Bounding an observable with 2-RDM conditions: two S–S σ bonds and one lone pair of S₄ as a rhombus with sides of 2.05 Å and an angle of 62° at atoms 1 and 3

S₄, as a rhombus with sides of 2.05 Å and an angle of 62° at atoms 1 and 3. We keep 6 electrons in 5 localized RHF/6-31G* orbitals, and freeze the other 58. Filled in the mean field: 1 = σ(S1–S2), 2 = σ(S1–S4), 3 = p(S1). Empty: 4 = σ*(S1–S2), 5 = σ*(S1–S4).

H = Σ h_pq E_pq + ½ Σ (pq|rs)(E_pq E_rs − δ_qr E_ps), where E_pq = a_p†a_q + b_p†b_q, and a and b annihilate up and down electrons. Our bounds are for this finite model, defined by these rounded integrals, with h_pq = h_qp, (pq|rs) = (qp|rs) = (rs|pq) and all others zero. Repulsion integrals under 2 were replaced by their mean field. All energies are in millihartree.
h11 = −2651, h22 = −2651, h33 = −2336, h44 = −1917, h55 = −1917, h12 = −183, h14 = −223, h15 = −62, h24 = −62, h25 = −223, h45 = −102
(11|11) = 504, (11|22) = 371, (11|33) = 368, (11|44) = 417, (11|55) = 332, (22|22) = 504, (22|33) = 368, (22|44) = 332, (22|55) = 417, (33|33) = 478, (33|44) = 338, (33|55) = 338, (44|44) = 388, (44|55) = 304, (55|55) = 388
(12|12) = 31, (13|13) = 18, (14|14) = 95, (15|15) = 16, (23|23) = 18, (24|24) = 16, (25|25) = 95, (34|34) = 15, (35|35) = 15, (45|45) = 15
(11|12) = 22, (11|14) = −3, (11|15) = 34, (11|24) = −2, (11|25) = 45, (11|45) = 13, (22|12) = 22, (22|14) = 45, (22|15) = −2, (22|24) = 34, (22|25) = −3, (22|45) = 13, (33|12) = −15, (33|14) = 80, (33|15) = 6, (33|24) = 6, (33|25) = 80, (33|45) = 30, (44|12) = 14, (44|14) = −10, (44|15) = 22, (44|25) = 40, (44|45) = 10, (55|12) = 14, (55|14) = 40, (55|24) = 22, (55|25) = −10, (55|45) = 10
(12|14) = −23, (12|15) = 10, (12|24) = 10, (12|25) = −23, (13|34) = 14, (13|35) = 3, (14|15) = −5, (14|24) = 6, (14|25) = 33, (14|45) = 21, (15|24) = 4, (15|25) = 6, (15|45) = 7, (23|34) = 3, (23|35) = 14, (24|25) = −5, (24|45) = 7, (25|45) = 21, (34|35) = 6

We want two-sided bounds on A = E41², twice the amplitude for moving a pair from σ(S1–S2) to σ*(S1–S2), in the lowest singlet. Which conditions matter for it? The variational 2-RDM (two-electron reduced density matrix) lower bound, or bootstrap, is a semidefinite program. Its unknowns are the one- and two-body moments (expectation values), and it minimizes ⟨H⟩ under conditions that the true state meets. The moments that it finds, the minimizer, need not be those of any state. They can be taken real, and averaged over spin rotations and the changes of orbitals' signs that leave H unchanged. We start with the sum rules ⟨N⟩ = 6, ⟨E_pq N⟩ = 6⟨E_pq⟩ and ⟨S²⟩ = 0, and with ⟨O†O⟩ ≥ 0 for every O that removes two electrons (the P condition), adds two (Q) or moves one (G). To bound A, we minimize ⟨A⟩ or ⟨−A⟩ instead, with the ceiling ⟨H⟩ ≤ −9516.03, which is just above the energy of the trial state. At each step we try further conditions, going on to larger ones, up to a limit, if none gains much. We shortlist them by their results, and from that list keep the cheapest that narrows the range at least half as much as the best. Tables also give the gain in the energy bound.

For orbital 1, say, α1 = a1†a1, β1 = b1†b1, α1′ = 1 − α1, n1 = E11, m1 = 2 − n1, S1 is its spin, and z1, s1 and d1 project on zero, single and double occupation. A configuration lists the number of electrons in each orbital. We compare with a trial state, here the lowest singlet eigenvector, at −9516.036. Its main configurations, with their weights rounded down, are 22200 98.1%, 02220 0.70%, 20202 0.70%, 11211 0.20%, 22020 0.04%, 22002 0.04%. Numbers are computed in floating point unless they are called proved. Proved bounds are rounded outwards. Unproved energies and gains can be off by 1 in their last digit, as we round them so that they add up. Working uses the printed numbers, an expectation value given without working uses the unrounded moments, and a 0 may be a small number rounded.

The trial state has ⟨A⟩ = −0.1683. Adding λA to H, made Hermitian, would change its energy by λ⟨A⟩ − ½χλ² to second order, with χ = 1.81 per hartree. So actual states with a small extra energy g can shift ⟨A⟩ by about √(2χg). P, Q and G bound the energy by −9516.843, which is g = 0.813 below the ceiling, and that suggests a range of ±0.0542. Diagonalizing H + λA for all λ shows that actual singlet states within that g shift it by −0.0539 and +0.0545 at most.

Step 1. The range is −0.2250 to −0.1177, a width of 0.1073. We always look at the end that is further from the trial state's value. Here that is the lower end, the minimizer of ⟨A⟩. We show a few of the moments, rounded, in units of 10⁻⁵. We mostly pick ones that differ a lot from the trial state's, or that A or a test below depends on.
moment | meaning | trial state | minimizer
m1 | holes in σ(S1–S2) | 1749 | 2914
n4 | electrons in σ*(S1–S2) | 1871 | 3089
z1 | σ(S1–S2) empty | 743 | 1340
S1·S2 | spin correlation of σ(S1–S2) and σ(S1–S4) | −80 | −148
S1·S5 | spin correlation of σ(S1–S2) and σ*(S1–S4) | 24 | 99
E21 | an electron from σ(S1–S2) to σ(S1–S4) | 471 | 636
E41² | a pair from σ(S1–S2) to σ*(S1–S2) | −16830 | −22501
Against the trial state, the minimizer changes the terms of H that move no electrons by +7.29. Among the others, it saves most on moving a pair from σ(S1–S2) to σ*(S1–S2) (−5.39).
With K = n4 + n5 electrons excited, ⟨K(K − 1)⟩/⟨K⟩ would be 1 for double excitations alone. It is 1.01 in the trial state and 1.26 in the minimizer, whose excitations come in larger bunches.

In the first two steps we search separately for broken equations ⟨[H, E_pq]⟩ = 0, and may reserve a numbered test for one of them, even if other kinds of test promise more. To find the other numbered tests, we scan thousands of simple inequalities at the minimizer, and pick a few that it breaks, favouring short ones with a large estimated gain.

(1) An eigenstate's energy doesn't change to first order when σ(S1–S4) is rotated into σ(S1–S2), so ⟨[H, E12]⟩ = 0. We write out the commutator's largest terms, with the moments as plain numbers, and add the others last.
⟨[H, E12]⟩ = ⟨−169 m1 + 169 m2 + 79 E41E42 − 6 E41² + 6 E52² − 79 E51E52 + 37 E42E52 + …⟩ = −169(0.02914) + 169(0.01858) + 79(0.02074) − 6(−0.22501) + 6(−0.17207) − 79(0.01076) + 37(0.01868) + (−0.645) ≈ −0.632, which is impossible.

(2) The spin of σ*(S1–S4) can couple to σ(S1–S2) only while that holds one electron, and S1·S5 is −¾ in a singlet and ¼ in a triplet. So S1·S5 ≤ ¼ s1.
⟨¼ s1 − S1·S5⟩ = ¼(234) − 99 = −40.5, which is impossible. The trial state gives 42.

(3) The spin of σ(S1–S2) can't pair fully with σ(S1–S4) and σ*(S1–S2) at once. They have spin j ≤ 1, and its product with a spin ½ is at least −(j + 1)/2. So S1·(S2 + S4) ≥ −s1.
⟨s1 + S1·S2 + S1·S4⟩ = 234 + (−148) + (−127) = −41, which is impossible. The trial state gives 42.

Erdahl's T1 condition is ⟨O†O + OO†⟩ ≥ 0 for any sum O of products of three annihilators. The three-body terms cancel. T2 is like T1, but for products of a creator followed by two annihilators. Braces limit O to some orbitals. Three sets in braces give the orbitals for each of O's three factors. Doublet or quartet limits O to that spin. We can ask that a few orbitals have a positive reduced density matrix, with only the electron numbers and spins that the other orbitals can complete. Its higher moments are new unknowns, shared with any other condition on those orbitals. The Brillouin conditions are ⟨[H, E_pq]⟩ = 0, which holds in any eigenstate.
A condition's cost is its number of Lagrange multipliers: one for an equation or inequality, and r(r + 1)/2 for each spin block with r rows, which makes 1000 for P, Q and G.
To search for good orbitals for a type of condition, we estimate the gains of many choices for the end that we look at, solve with up to three of the most promising, and list the best for that end. Other candidates may just take the orbitals of a numbered test. In all we solve with 27 conditions, and list 10. From a long list like this one we also drop some at random, but never the best of all for that end.
condition | cost | energy gain | least ⟨A⟩ | greatest ⟨A⟩ | width
(3) alone | 1 | 0.020 | −0.2244 | −0.1179 | 0.1065
(1) alone | 1 | 0.000 | −0.2246 | −0.1177 | 0.1069
(2) alone | 1 | 0.017 | −0.2245 | −0.1179 | 0.1066
Brillouin conditions | 10 | 0.000 | −0.2224 | −0.1187 | 0.1037
(2) for every choice of orbitals | 20 | 0.028 | −0.2242 | −0.1181 | 0.1061
(3) for every choice of orbitals | 30 | 0.028 | −0.2242 | −0.1181 | 0.1061
quartet T2 on {2,4,5} | 45 | 0.122 | −0.2212 | −0.1217 | 0.0995
T1 on {4}{1,2}{1,2,4,5} | 61 | 0.071 | −0.2223 | −0.1193 | 0.1030
density matrix of {1,2,5} | 91 | 0.239 | −0.2158 | −0.1252 | 0.0906
T1 on {1,4,5}{1,4,5}{2,4,5} | 163 | 0.252 | −0.2143 | −0.1243 | 0.0900
The Brillouin conditions close 0% of the energy gap, and 3% of the range. We keep the density matrix of {1,2,5}.

Step 2. We look at the lower end, the minimizer of ⟨A⟩.
moment | meaning | trial state | minimizer
m1 | holes in σ(S1–S2) | 1749 | 2714
n4 | electrons in σ*(S1–S2) | 1871 | 2881
z1 | σ(S1–S2) empty | 743 | 1235
z3 | p(S1) empty | 123 | 150
E41² | a pair from σ(S1–S2) to σ*(S1–S2) | −16830 | −21581
⟨K(K − 1)⟩/⟨K⟩ is 1.20, against 1.01 in the trial state.

(4) This tests the amplitude for moving two electrons from σ(S1–S4) and σ*(S1–S2) to σ(S1–S2) and σ*(S1–S4) with the T2 operators u = b1†a1a5, v = b1†a2a4 and w = b2†a2a4, writing (u,v) for ⟨u†v + vu†⟩.
(u,u) = ⟨α1β1′α5 + α1′β1α5′⟩ = ⟨½ m1 − z1 + ⅔ S1·S5⟩ = ½(2714) − 1235 + ⅔(6) = 126
(v,v) = ⟨β1′α2α4 + β1α2′α4′⟩ = ⟨½ m2 − ¼ m1m2 + ¼ m1n4 − ¼ m2n4 + ⅓ S1·S2 + ⅓ S1·S4 + ⅓ S2·S4⟩ = ½(1844) − ¼(497) + ¼(5134) − ¼(655) + ⅓(−87) + ⅓(−123) + ⅓(−1) ≈ 1847
(w,w) = ⟨α2β2′α4 + α2′β2α4′⟩ = ⟨½ m2 − z2 + ⅔ S2·S4⟩ = ½(1844) − 767 + ⅔(−1) ≈ 154
(u,v) = ⟨a1†a5†a4a2⟩ = ⟨⅙ E12E54 − ⅙ E52E14⟩ = ⅙(−1605) − ⅙(1775) ≈ −563
(u,w) = 0
(v,w) = ⟨b2†b1α2′ − b2†b1α4⟩ = ⟨½ m2E21 − ⅓ E21n4 − ⅙ E41E24⟩ = ½(206) − ⅓(689) − ⅙(−383) ≈ −63
For O = 7u + 2v + w, (O,O) = 49(126) + 4(1847) + 154 + 28(−563) + 14(0) + 4(−63) = −2300, which is impossible. The trial state gives 674.

(5) An odd number of electrons in σ(S1–S2) leaves a net spin. With Y = m1 − 1 and T = S1 − 2 S3, Y + 2Tz is odd, so its square is at least 1, and averaging over rotations gives 3Y² + 4T² ≥ 3.
⟨Y²⟩ = ⟨1 − m1 + 2 z1⟩ = 100000 − 2714 + 2(1235) = 99756
⟨T²⟩ = ⟨¾ s1 + 3 s3 − 4 S1·S3⟩ = ¾(244) + 3(6) − 4(20) = 121
⟨3Y² + 4T² − 3⟩ = 3(99756) + 4(121) − 300000 = −248, which is impossible. The trial state gives 0.

We solve with 22 conditions, and list 10.
condition | cost | energy gain | least ⟨A⟩ | greatest ⟨A⟩ | width
(4) alone | 1 | 0.064 | −0.2124 | −0.1257 | 0.0867
(5) alone | 1 | 0.013 | −0.2153 | −0.1256 | 0.0897
(4) with any coefficients | 6 | 0.089 | −0.2123 | −0.1279 | 0.0844
Brillouin conditions | 10 | 0.039 | −0.2120 | −0.1274 | 0.0846
density matrix of {1,3} | 15 | 0.013 | −0.2153 | −0.1256 | 0.0897
T2 on {1,3} | 39 | 0.013 | −0.2153 | −0.1256 | 0.0897
T2 on {1}†{1,2}{1,4,5} | 81 | 0.097 | −0.2112 | −0.1279 | 0.0833
density matrix of {1,2,4} | 91 | 0.289 | −0.2017 | −0.1372 | 0.0645
T1 on {1,2,4,5} | 220 | 0.202 | −0.2060 | −0.1329 | 0.0731
T2 on {1,2,4,5}†{1}{1,4,5} | 246 | 0.113 | −0.2105 | −0.1294 | 0.0811
We keep the density matrix of {1,2,4}.

Step 3. We look at the lower end, the minimizer of ⟨A⟩.
moment | meaning | trial state | minimizer
m1 | holes in σ(S1–S2) | 1749 | 2406
n4 | electrons in σ*(S1–S2) | 1871 | 2563
z3 | p(S1) empty | 123 | 141
S3·S4 | spin correlation of p(S1) and σ*(S1–S2) | 0 | −14
E41² | a pair from σ(S1–S2) to σ*(S1–S2) | −16830 | −20166
⟨K(K − 1)⟩/⟨K⟩ is 1.19, against 1.01 in the trial state.

(6) An odd number of electrons in σ*(S1–S2) leaves a net spin. With Y = n4 − 1 and T = 2 S3 + S4, Y + 2Tz is odd, so 3Y² + 4T² ≥ 3.
⟨Y²⟩ = ⟨1 − n4 + 2 d4⟩ = 100000 − 2563 + 2(1134) = 99705
⟨T²⟩ = ⟨3 s3 + ¾ s4 + 4 S3·S4⟩ = 3(7) + ¾(295) + 4(−14) ≈ 186
⟨3Y² + 4T² − 3⟩ = 3(99705) + 4(186) − 300000 = −141, which is impossible. The trial state gives 0.

(7) W = 3 S3·S4 + 2 S3·S5 vanishes unless p(S1) has an unpaired electron. If only orbital 4 has one too, W ≥ −9/4, and if only 5 has, W ≥ −3/2. If both have, W is 5/4 in the quartet and −5/4 ± ½√7 in the doublets. So, rounding down, W ≥ −(21/8) s3.
⟨(21/8) s3 + 3 S3·S4 + 2 S3·S5⟩ = (21/8)(7) + 3(−14) + 2(−14) ≈ −52, which is impossible. The trial state gives 0.

T2′ extends T2 by letting each of its two squares add its own single annihilators, on any of the same orbitals, to O.
We solve with 29 conditions, and list 10.
condition | cost | energy gain | least ⟨A⟩ | greatest ⟨A⟩ | width
Brillouin conditions | 10 | 0.023 | −0.1995 | −0.1391 | 0.0604
density matrix of {3,4} | 15 | 0.002 | −0.2015 | −0.1373 | 0.0642
density matrix of {1,3} | 15 | 0.005 | −0.2014 | −0.1374 | 0.0640
(6) for every choice of orbitals | 20 | 0.012 | −0.2010 | −0.1379 | 0.0631
(7) for every choice of orbitals | 60 | 0.014 | −0.2009 | −0.1381 | 0.0628
T2′ on {1,3} | 81 | 0.005 | −0.2014 | −0.1374 | 0.0640
density matrix of {3,4,5} | 91 | 0.083 | −0.1968 | −0.1426 | 0.0542
density matrix of {1,2,4,5} | 475 | 0.265 | −0.1768 | −0.1597 | 0.0171
all of T1 | 875 | 0.196 | −0.1867 | −0.1508 | 0.0359
T2′ on {1,2,4}†{2,5}{1,4,5} | 981 | 0.145 | −0.1913 | −0.1461 | 0.0452
We keep the density matrix of {1,2,4,5}.

For comparison, we add whole conditions to P, Q and G in place of ours.
condition | cost | energy gap | width | width with the Brillouin conditions too
all of T1 | 875 | 0.243 | 0.0599 | 0.0577
all of T2′ | 10455 | 0.005 | 0.0124 | 0.0120

For the conditions that we kept, the Lagrange multipliers write A and −A as constants plus terms with nonnegative expectation values (sum-of-squares certificates, too long to print). Rounding them and the trial state, checking in exact arithmetic and rounding the result outwards proves −0.1769 ≤ ⟨A⟩ ≤ −0.1597.